What does it cost to align the spins of La³⁰⁺?

La³⁰⁺ (cobalt-like lanthanum) has 27 electrons and a fixed nucleus, with H = Σᵢ(−½∇ᵢ² − 57/rᵢ) + W (continuum, nonrelativistic, atomic units), where W sums 1/rᵢⱼ over 351 pairs. Bound the lowest energy E(S) at total spin S = 1/2, 5/2, 9/2, 13/2, 17/2, 21/2, 25/2 and 27/2, and compare it with the ground state's, E₀.

Bounds, including those on the percentage cost of full polarization, are rounded outwards (lower ones down, upper ones up). Gaps and percentages come from the printed numbers.

The Hartree–Fock determinant [Ar] 3d⁹ ²D gives E₀ ≤ −7725. A multiplet of spin S or more has a component with 27/2 + S electrons up and 27/2 − S down, which fill levels separately. Without W, shell n holds n² of each at −1624.5/n²:

S | up, by shell | down, by shell | Σ 1/(2n²) | E(S) ≥
1/2 | 1 + 4 + 9 | 1 + 4 + 8 | 53/18 | −9567
5/2 | 1 + 4 + 9 + 2 | 1 + 4 + 6 | 139/48 | −9409
9/2 | 1 + 4 + 9 + 4 | 1 + 4 + 4 | 205/72 | −9251
13/2 | 1 + 4 + 9 + 6 | 1 + 4 + 2 | 403/144 | −9093
17/2 | 1 + 4 + 9 + 8 | 1 + 4 | 11/4 | −8935
21/2 | 1 + 4 + 9 + 10 | 1 + 2 | 41/16 | −8326
25/2 | 1 + 4 + 9 + 12 | 1 | 19/8 | −7717
27/2 | 1 + 4 + 9 + 13 | 0 | 61/32 | −6194

This already excludes S ≥ 25/2 for the ground state. Smearing the 27 electrons to Gaussians of width s lowers their repulsion, and their difference from a screening charge (charges q shaped like exp(−r²/a²)) has a positive Coulomb energy. Dropping that square gives Onsager's inequality W ≥ Σᵢu(rᵢ) − D, with u(r) = maxₛ[Σq erf(r/√(a² + s²))/r − 1/(√(2π)s)] and D = ΣΣqq′/√(π(a² + a′²)). That leaves independent electrons, whose lowest levels we add up. In −½∇² − 57/r + u with no condition on the spin, (q, a) = (2, 0.028), (7.1, 0.084), (17.8, 0.24) gives D ≤ 1731.12 and, per electron, the lower bounds 1s² −1417.47, 2s² −257.69, 2p⁶ −247.17, 3s² −85.34, 3p⁶ −80.76, 3d⁹ −72.27, so E₀ ≥ −6139.01 − 1731.12 ≥ −7871.

Refitting the screening for each S, and taking a determinant of that spin, brackets each excitation energy:

S | determinant | E(S) ≤ | E(S) ≥ | E(S) − E₀
1/2 | [Ar] 3d⁹ | −7725 | −7871 | 0 to 146
5/2 | [Ar] 3d⁷ 4s 4p | −7664 | −7805 | 0 to 207
9/2 | [Ar] 3d⁵ 4s 4p³ | −7598 | −7734 | 0 to 273
13/2 | [Ne] 3s² 3p⁴ 3d⁵ 4s 4p³ 4d² | −7508 | −7637 | 88 to 363
17/2 | [Ne] 3s 3p³ 3d⁵ 4s 4p³ 4d⁴ | −7412 | −7534 | 191 to 459
21/2 | 1s² 2s² 2p⁴ 3s 3p³ 3d⁵ 4s 4p³ 4d⁵ 4f | −6970 | −7076 | 649 to 901
25/2 | 1s² 2s 2p³ 3s 3p³ 3d⁵ 4s 4p³ 4d⁵ 4f³ | −6500 | −6587 | 1138 to 1371
27/2 | 1s 2s 2p³ 3s 3p³ 3d⁵ 4s 4p³ 4d⁵ 4f⁴ | −5079 | −5147 | 2578 to 2792

Here are the certificates for four of these rows. For S = 9/2, (q, a) = (1.7, 0.026), (6, 0.074), (12.4, 0.2), (6.9, 0.45) and D ≤ 1573.55 (the unrounded sum of self-energies near 44.3, 194, 307, 42.2 and cross terms near 147, 118, 29.4, 394, 102, 196). For S = 13/2, (q, a) = (1.7, 0.026), (6, 0.075), (10.6, 0.19), (8.7, 0.46) and D ≤ 1511.44 (the unrounded sum of self-energies near 44.3, 191, 236, 65.6 and cross terms near 145, 106, 36.2, 351, 126, 209). For S = 21/2, (q, a) = (1.6, 0.026), (4.1, 0.072), (8.7, 0.17), (12.5, 0.45) and D ≤ 1286.67 (the unrounded sum of self-energies near 39.3, 93.1, 178, 139 and cross terms near 96.7, 91.3, 50.1, 218, 127, 255). For S = 27/2, (q, a) = (2.4, 0.048), (8.1, 0.15), (16.4, 0.41) and D ≤ 1074.29 (the unrounded sum of self-energies near 47.9, 174, 262 and cross terms near 139, 108, 343). Lower bounds on the filled levels:

subshell | S = 9/2 | S = 13/2 | S = 21/2 | S = 27/2
1s | 1↑ 1↓ −1425.72 | 1↑ 1↓ −1429.64 | 1↑ 1↓ −1452.00 | 1↑ −1489.76
2s | 1↑ 1↓ −265.36 | 1↑ 1↓ −268.45 | 1↑ 1↓ −281.66 | 1↑ −297.30
2p | 3↑ 3↓ −255.08 | 3↑ 3↓ −258.31 | 3↑ 1↓ −273.18 | 3↑ −291.79
3s | 1↑ 1↓ −89.85 | 1↑ 1↓ −91.75 | 1↑ −97.19 | 1↑ −101.87
3p | 3↑ 3↓ −85.49 | 3↑ 1↓ −87.49 | 3↑ −93.42 | 3↑ −98.83
3d | 5↑ −77.64 | 5↑ −79.87 | 5↑ −86.67 | 5↑ −92.83
4s | 1↑ −42.94 | 1↑ −43.64 | 1↑ −45.53 | 1↑ −46.81
4p | 3↑ −41.07 | 3↑ −41.79 | 3↑ −43.81 | 3↑ −45.27
4d | empty | 2↑ −38.62 | 5↑ −40.80 | 5↑ −42.31
4f | empty | empty | 1↑ −37.22 | 4↑ −38.31

So E(9/2) ≥ −6159.63 − 1573.55 ≥ −7734, E(13/2) ≥ −6125.10 − 1511.44 ≥ −7637, E(21/2) ≥ −5789.02 − 1286.67 ≥ −7076 and E(27/2) ≥ −4072.35 − 1074.29 ≥ −5147. As −7637 > −7725, every ground state of La³⁰⁺ has S ≤ 11/2. S = 9/2 is not excluded: its determinant is 127 above the best one, but its gap is 136. Between neighbouring rows the bounds prove E(17/2) < E(21/2), E(21/2) < E(25/2) and E(25/2) < E(27/2).

Each gap, split by evaluating the steps in the determinant, against its exchange energy X (uncertified):

S | gap | smearing loss | dropped square | the rest | X | gap/X
1/2 | 146 | 65 | 79 | 2 | 158 | 0.92
5/2 | 141 | 62 | 77 | 2 | 154 | 0.92
9/2 | 136 | 60 | 74 | 2 | 151 | 0.90
13/2 | 129 | 57 | 71 | 1 | 149 | 0.87
17/2 | 122 | 53 | 67 | 2 | 149 | 0.82
21/2 | 106 | 46 | 58 | 2 | 140 | 0.76
25/2 | 87 | 37 | 49 | 1 | 136 | 0.64
27/2 | 68 | 25 | 41 | 2 | 123 | 0.55

From S = 1/2 to 27/2 the antiparallel pairs, which no Fermi hole keeps apart, go from 182 to 0, and the smearing loss from 41% to 20% of X. Full polarization costs between 33.3% and 35.5% of the total binding energy.